The order of the levels of a one-electron model of At²⁵⁺

In the continuum in three dimensions, H = −½∇² + V(r) in atomic units, with V(r) = −(26 + 59/(1 + 5.5(e^(1.4r) − 1)))/r. The parameters are round model values. A level's label starts with its number of radial nodes plus ℓ + 1. In what order do the bound levels come, as 60 spin-½ particles fill them, and how short a proof does each step have?

Bounds are rounded outwards (lower ones down, upper ones up), and each staircase's heights away from the curve that it bounds, sometimes with an extra margin. Gaps between levels come from the printed numbers.

At a fixed energy ε, w = √r times the radial function obeys w″ = Qw in the variable ln r, with Q = (ℓ + ½)² + 2r²(V − ε). By Sturm's theorem its zeros count the sector's levels below ε, and raising Q can only remove zeros. So a staircase above Q can prove that one level is below ε, and a staircase below Q that the next is above. The table lists consecutive levels from a validated integration, leaving out the deepest, with the running number of states. It then gives the gap to the next level, between the middles of their intervals and relative to the lower one's binding energy, a separating ε, and the fewest steps found for the two staircases, with at most 60 each and round radii.

level | E between | states | gap | ε | steps
3s | −184.23 and −184.22 | 12 | 4.5% | – | none found
3p | −175.92 and −175.91 | 18 | 9.0% | −165 | 47 + 43
3d | −160.2 and −160.1 | 28 | 54% | −117 | 7 + 10
4s | −73.50 and −73.49 | 30 | 5.3% | – | none found
4p | −69.64 and −69.63 | 36 | 10% | – | none found
4d | −62.52 and −62.51 | 46 | 15% | −56 | 22 + 18
4f | −53.40 and −53.39 | 60 | 33% | −48 | 12 + 16
5s | −35.57 and −35.56 | 62 | 5.2% | – | none found
5p | −33.73 and −33.72 | 68 | 9.9% | – | none found
5d | −30.39 and −30.38 | 78 | – | – | –
In this model the 60 particles close the 4f shell, at least 17.8 below 5s.

Two of these pairs of staircases are written out below. On a step of height ±k², let a be k times its length in ln r. Then y = w′/w becomes k(y + k tanh a)/(k + y tanh a) for +k², and k(y − k tan a)/(k + y tan a) for −k². A finite first step starts w at y = k, and the last step adds a zero if it's entered with y < −k. A wall is an infinitely high step, which starts w at zero or ends the count. Each row gives the radius where a step ends, its height (proved in interval arithmetic), a, the new y and the zeros so far. The proof itself uses unrounded a and y.

For 3d < −117, Q = 6.25 − 52r + 234r² − 236r/(11e^(1.4r) − 9), and a staircase above Q must give at least one zero:
r | height | a | y | zeros
0.046 | 6.26 | – | 2.502 | 0
0.074 | 0.38 | 0.2931 | 1.242 | 0
0.105 | −1.77 | 0.4655 | 0.3903 | 0
0.2 | −3.25 | 1.162 | −2.512 | 0
0.255 | −0.75 | 0.2104 | −7.090 | 0
0.41 | 15.08 | 1.844 | 4.610 | 1
∞ | wall | – | – | 1

For 4s > −117, Q = 0.25 − 52r + 234r² − 236r/(11e^(1.4r) − 9), and a staircase below Q must give at most three zeros:
r | height | a | y | zeros
0.00087 | 0.1 | – | 0.3162 | 0
0.00205 | −0.1 | 0.2710 | 0.1787 | 0
0.0039 | −0.4 | 0.4068 | −0.08358 | 0
0.007 | −0.9 | 0.5549 | −0.7105 | 0
0.0115 | −1.6 | 0.6279 | −2.750 | 0
0.032 | −4.2 | 2.097 | 0.2344 | 1
0.049 | −5.9 | 1.035 | −3.317 | 1
0.285 | −10.1 | 5.595 | −0.3803 | 3
0.39 | −4.7 | 0.6800 | −2.486 | 3
∞ | 6.3 | – | k ≈ 2.510 | 3

For 4f < −48, Q = 12.25 − 52r + 96r² − 236r/(11e^(1.4r) − 9), and a staircase above Q must give at least one zero:
r | height | a | y | zeros
0.073 | 12.26 | – | 3.501 | 0
0.11 | 3.56 | 0.7736 | 2.144 | 0
0.14 | 0.92 | 0.2313 | 1.566 | 0
0.165 | −0.68 | 0.1355 | 1.155 | 0
0.195 | −1.73 | 0.2197 | 0.7199 | 0
0.23 | −2.67 | 0.2697 | 0.2390 | 0
0.35 | −3.41 | 0.7753 | −1.394 | 0
0.41 | −2.12 | 0.2304 | −2.238 | 0
0.48 | 0.38 | 0.09717 | −3.360 | 0
0.59 | 6.36 | 0.5204 | −5.930 | 0
0.83 | 27.74 | 1.798 | 14.37 | 1
∞ | wall | – | – | 1

For 5s > −48, Q = 0.25 − 52r + 96r² − 236r/(11e^(1.4r) − 9), and a staircase below Q must give at most four zeros:
r | height | a | y | zeros
0.00085 | 0.1 | – | 0.3162 | 0
0.002 | −0.1 | 0.2706 | 0.1789 | 0
0.0032 | −0.3 | 0.2574 | 0.03194 | 0
0.005 | −0.6 | 0.3457 | −0.2434 | 0
0.0076 | −1 | 0.4187 | −0.7721 | 0
0.012 | −1.7 | 0.5955 | −2.765 | 0
0.03 | −4.1 | 1.855 | 0.7334 | 1
0.04 | −5.3 | 0.6623 | −0.8505 | 1
0.053 | −6.7 | 0.7284 | −4.470 | 1
0.105 | −10.8 | 2.247 | −0.1380 | 2
0.135 | −12.5 | 0.8885 | −4.716 | 2
0.49 | −15.9 | 5.140 | 1.120 | 4
0.58 | −11.2 | 0.5643 | −0.8238 | 4
0.67 | −6.3 | 0.3621 | −2.026 | 4
0.8 | 0.2 | 0.07931 | −3.104 | 4
∞ | 12.4 | – | k ≈ 3.521 | 4